Limits on short-range order in an alloy on the hyperkagome lattice

The infinite hyperkagome lattice has sites (1,−1,−1), (2,0,−1), (−1,1,−1), (1,0,0), (0,1,0), (−1,2,0), (−1,−1,1), (0,0,1), (2,2,1), (0,−1,2), (2,1,2), (1,2,2), repeated with periods (4,0,0), (0,4,0) and (0,0,4), with metric R² = x² + y² + z². A fraction θ of the sites hold solute atoms (n = 1), and the rest host atoms (n = 0). Each symmetry class of pairs has a mean P = ⟨nᵢnⱼ⟩ and a Warren–Cowley parameter α = (P − θ²)/(θ − θ²).

class | R² | example | pairs per site
1 | 2 | (1,0,0) to (0,1,0) | 2
2 | 6 | (2,0,−1) to (0,1,0) | 2

Bound α₂ from both sides, over all arrangements with (θ, α₁) = (1/2, −0.3), (1/5, 0.5) or (2/5, 0).

An inequality that holds in every state of a small cluster can be averaged over all the cluster's symmetry images. That makes it a linear constraint on the moments (θ, P₁, P₂) in any configuration, periodic or not. Below, a, b, c, … are the values on a cluster's sites, in order, and brackets give the classes of their pairs. Coexisting domains of periodic structures attain any weighted mean of their moments.

For (1/2, −0.3), P = (1 + α)/4.
On the equilateral triangle a (1,0,0), b (0,1,0), c (0,0,1) [all pairs in class 1], the integer N = a+b+c has ⟨N⟩ = 3θ and ⟨N²⟩ = 3θ + 6P₁, so (N−1)(N−2) ≥ 0 gives L₁ = 1 − 3θ + 3P₁ ≥ 0.
P₁ = (3θ + L₁ − 1)/3 ≥ 1/6, so α₁ ≥ −1/3. Let I be solute atoms only where 2x + y ≡ 2, 3 mod 4 (12-site cell, space group P4₁2₁2), with moments (1/3, 0, 1/3). Let II be host atoms only where x + 2y ≡ 0, 3 mod 4 (12-site cell, space group P4₁2₁2), with moments (2/3, 1/3, 2/3). The mixture (1/2) I + (1/2) II attains it.
On (1,0,0), (0,1,0) [in class 1], L₂ = ⟨a(1−b)⟩ = θ − P₁ ≥ 0.
P₁ = θ − L₂ ≤ 1/2, so α₁ ≤ 1. Let III be the pure host, with moments (0, 0, 0). Let IV be the pure solute, with moments (1, 1, 1). The mixture (1/2) III + (1/2) IV attains it.

Now fix α₁ = −0.3, so that P₁ = 7/40.
On the triangle a (2,0,−1), b (1,0,0), c (0,1,0) [ab, bc in class 1; ac in 2], (a+b+c−1)(a+b+c−2) ≥ 0 gives L₃ = 1 − 3θ + 2P₁ + P₂ ≥ 0.
P₂ = 3θ + L₃ − 1 − 2P₁ ≥ 3/20, so α₂ ≥ −2/5. Let V be solute atoms only where z ≡ 1 mod 2 (12-site cell, space group C222₁), with moments (1/2, 1/6, 1/6). Let VI be solute atoms only at (3,2,0), (3,3,1), (0,3,2), (2,0,3), (3,1,3), (1,3,3), with periods (4,0,0), (0,4,0), (0,0,4) (12-site cell, space group R32), with moments (1/2, 1/4, 0). The mixture (9/10) V + (1/10) VI attains it.
On (2,0,−1), (0,1,0) [in class 2], L₄ = ⟨b(1−a)⟩ = θ − P₂ ≥ 0.
P₂ = θ − L₄ ≤ 1/2, so α₂ ≤ 1. The mixture (21/40) I + (9/20) II + (1/40) IV attains it. These bounds on α₂ span 70% of a lone pair's range, −1 to 1.

For (1/5, 0.5), P = (1 + 4α)/25, so P₁ = 3/25.
On the sites of L₃, (a−b+c)(a−b+c−1) ≥ 0 gives L₅ = θ − 2P₁ + P₂ ≥ 0.
P₂ = 2P₁ + L₅ − θ ≥ 1/25, so α₂ ≥ 0. The mixture (16/25) III + (8/25) VI + (1/25) IV attains it.
P₂ = θ − L₄ ≤ 1/5, so α₂ ≤ 1. The mixture (16/25) III + (6/25) I + (3/25) IV attains it. These bounds on α₂ span 80% of a lone pair's range, −1/4 to 1.

For (2/5, 0), P = (4 + 6α)/25, so P₁ = 4/25.
Trivially P₂ ≥ 0, so α₂ ≥ −2/3. Let VII be solute atoms only at (1,2,−6), (1,−1,−5), (0,−1,−2), (2,1,−2), (0,3,−2), (−1,1,−1), (−5,−2,0), (3,−2,0), (−4,1,0), (4,1,0), (0,0,1), (2,2,1), (−1,3,1), (7,3,1), (1,−2,2), (6,1,2), (−2,0,3), (−5,1,3), (1,3,3), (3,5,3), (1,0,4), (5,0,4), (2,2,5), (2,0,7), (0,0,9), with periods (4,4,−4), (−4,4,4), (8,4,8) (96-site cell, space group C2), with moments (25/96, 0, 0). The mixture (33/625) III + (192/625) VII + (16/25) VI attains it.
P₂ = θ − L₄ ≤ 2/5, so α₂ ≤ 1. The mixture (3/25) III + (18/25) I + (4/25) IV attains it. These bounds on α₂ span 100% of a lone pair's range, −2/3 to 1.

The searches whose results were kept took 0.2 s, with candidate clusters and inequalities already listed.